Ground-space overlaps and the gap of a spin-1 chain with a polarized valence bond

On an infinite chain with the spin-1 states |+⟩, |0⟩, |−⟩, Ω has amplitudes ⋯A(s₁)A(s₂)⋯, where
A(+) = [[0,10], [0,0]]
A(0) = [[1,0], [0,−3]]
A(−) = [[0,0], [−1,0]]
In H = Σhᵢ, each h projects 2 adjacent sites on the kernel of their density matrix in Ω. Bound the bulk gap Δ.

All bounds are rounded outwards (lower ones down, upper ones up). Percentages come from the printed bounds.

The entries of A(s₁)A(s₂) give the 2-site states that occur in Ω:
(1,1): −10|+−⟩ + |00⟩
(1,2): −30|+0⟩ + 10|0+⟩
(2,1): 3|0−⟩ − |−0⟩
(2,2): 9|00⟩ − 10|−+⟩
They span 4 of 9 dimensions. Products of length 2 span all 2×2 matrices and 3 sites have exactly 4 zero-energy states. So on any longer stretch those differ only by their end indices, and Ω is the infinite chain's only one.

Lower bounds. Let εₘ be the least nonzero level of m consecutive terms with open ends. Terms more than 1 apart commute, so their products are ≥ 0, and ‖h‖ ≤ 1. Squaring the block and adding its translates, as Knabe did, then gives Δ ≥ (mεₘ − 1)/(m − 1). Gosset and Mozgunov's weights j(m + 1 − j) on the terms give (28/27)(ε₆ − 3/28) at m = 6. A semidefinite program also finds a γ for which H² − γH splits into positive m-term pieces and positive distant products, so Δ ≥ γ.
m | largest matrix | εₘ ≥ | Knabe | Gosset–Mozgunov | unknowns in the program | γ | seconds
2 | 7 | 0.5383 | 0.0766 | 0.0766 | 5 | 0.119 | 0.02
3 | 19 | 0.4578 | 0.1867 | 0.219 | 59 | 0.311 | 0.05
4 | 51 | 0.4156 | 0.2208 | 0.256 | 525 | 0.32795 | 0.2
5 | 141 | 0.3919 | 0.239 | 0.272 | 4407 | 0.328041 | 15
6 | 393 | 0.3764 | 0.251 | 0.279 | – | not run | 0.4

The transfer map E(X) = ΣA(s)XA(s)ᵀ is [[1,100], [1,9]] on X₁₁,X₂₂ and −3 on X₁₂ (likewise transposed). From (x + 3)²(x² − 10x − 91) = 0 its top eigenvalue is λ = 5 + 2√29, with left eigenvector L = diag(1, 14.77) and right R = diag(1, 0.1477). The next in modulus is −5.77, so the correlation length is 0.995.

Inner products of n-site ground states are entries of Eⁿ, here block by block:
E²: [[101,1000], [10,181]]; 9
E³: [[1101,19100], [191,2629]]; −27
They fix δ = ‖G_XY G_YZ − G_XYZ‖, where G projects on the zero-energy states of adjacent stretches X, Y, Z. Following Fannes, Nachtergaele and Werner, cover the chain by blocks XY of m terms, s = |X| = |Z| sites apart. Each is at least εₘ(1 − G), and those projectors add up to an operator with gap at least 1 − 2δ. Averaging over the s placements gives Δ ≥ (s/m)εₘ(1 − 2δ):
2+1+2 sites: δ ≤ 0.439, Δ ≥ (2/2)·0.5383·0.122 ≥ 0.0656
2+2+2 sites: δ ≤ 0.147, Δ ≥ (2/3)·0.4578·0.706 ≥ 0.215
3+2+3 sites: δ ≤ 0.137, Δ ≥ (3/4)·0.4156·0.726 ≥ 0.226
3+3+3 sites: δ ≤ 0.0503, Δ ≥ (3/5)·0.3919·0.8994 ≥ 0.211
4+3+4 sites: δ ≤ 0.0501, Δ ≥ (4/6)·0.3764·0.8998 ≥ 0.225
Nachtergaele's martingale method instead sorts an excitation by the leftmost site Z at which it leaves the ground space. If YZ has n sites and m terms, X is infinite and δ√n < 1, then Δ ≥ εₘ(1 − δ√n)²/m:
∞+2+1 sites: δ ≤ 0.142, δ√3 ≤ 0.246, Δ ≥ 0.5383·0.754²/2 ≥ 0.153
∞+3+1 sites: δ ≤ 0.0526, δ√4 ≤ 0.106, Δ ≥ 0.4578·0.894²/3 ≥ 0.121
∞+4+1 sites: δ ≤ 0.0191, δ√5 ≤ 0.043, Δ ≥ 0.4156·0.957²/4 ≥ 0.0951
∞+5+1 sites: δ ≤ 0.007, δ√6 ≤ 0.018, Δ ≥ 0.3919·0.982²/5 ≥ 0.0755
∞+6+1 sites: δ ≤ 0.00256, δ√7 ≤ 0.007, Δ ≥ 0.3764·0.993²/6 ≥ 0.0618

One site has density matrix [[0.294,0,0], [0,0.411,0], [0,0,0.294]], whose diagonal entries add up to 1 before rounding. A single mode Σₓe^(ikx)(Oₓ − ⟨O⟩)Ω is orthogonal to Ω, so Δ is at most its energy f/S, where f and S are the Fourier sums over all x of ⟨O₀†HOₓ⟩ and of the connected Cₓ = ⟨O₀†Oₓ⟩. Cₓ and S come from unrounded values. Leaving out each O that repeats a bound:
O | ⟨O⟩ | C₀, C₁, C₂ | f | k | S | Δ ≤
Sᶻ | 0 | 0.589, −0.402, 0.147 | 0.3140 − 0.3140 cos k | π | 1.857 | 0.339
|+⟩⟨+| | 0.294 | 0.208, −0.0867, 0.0317 | 0.157 − 0.0336 cos k | π | 0.481 | 0.397
|+⟩⟨0| | 0 | 0.411, −0.0560, 0.0107 | 0.4205 + 0.01722 cos k | π | 0.5496 | 0.734
|+⟩⟨−| | 0 | 0.294, 0, 0 | 0.555 − 0.0336 cos k | 0 | 0.294 | 1.78
|0⟩⟨+| | 0 | 0.294, −0.0560, 0.0107 | 0.3633 − 0.06154 cos k | π | 0.4327 | 0.982
|0⟩⟨0| | 0.411 | 0.242, 0.0555, −0.0203 | 0.314 + 0.180 cos k | 2π/3 | 0.223 | 1.01
Optimizing a plane wave of one tensor that replaces the A's on 1, 2, 3, 4, 5 sites (8, 24, 72, 216, 648 parameters, 2 s) gives Δ ≤ 0.339, 0.328138, 0.328081, 0.328078, 0.328078 at k = π.

So 0.328041 ≤ Δ ≤ 0.328078, a width of 0.011% of the upper bound. Overlapping blocks reach 69% of the upper bound, and the martingale method 47%.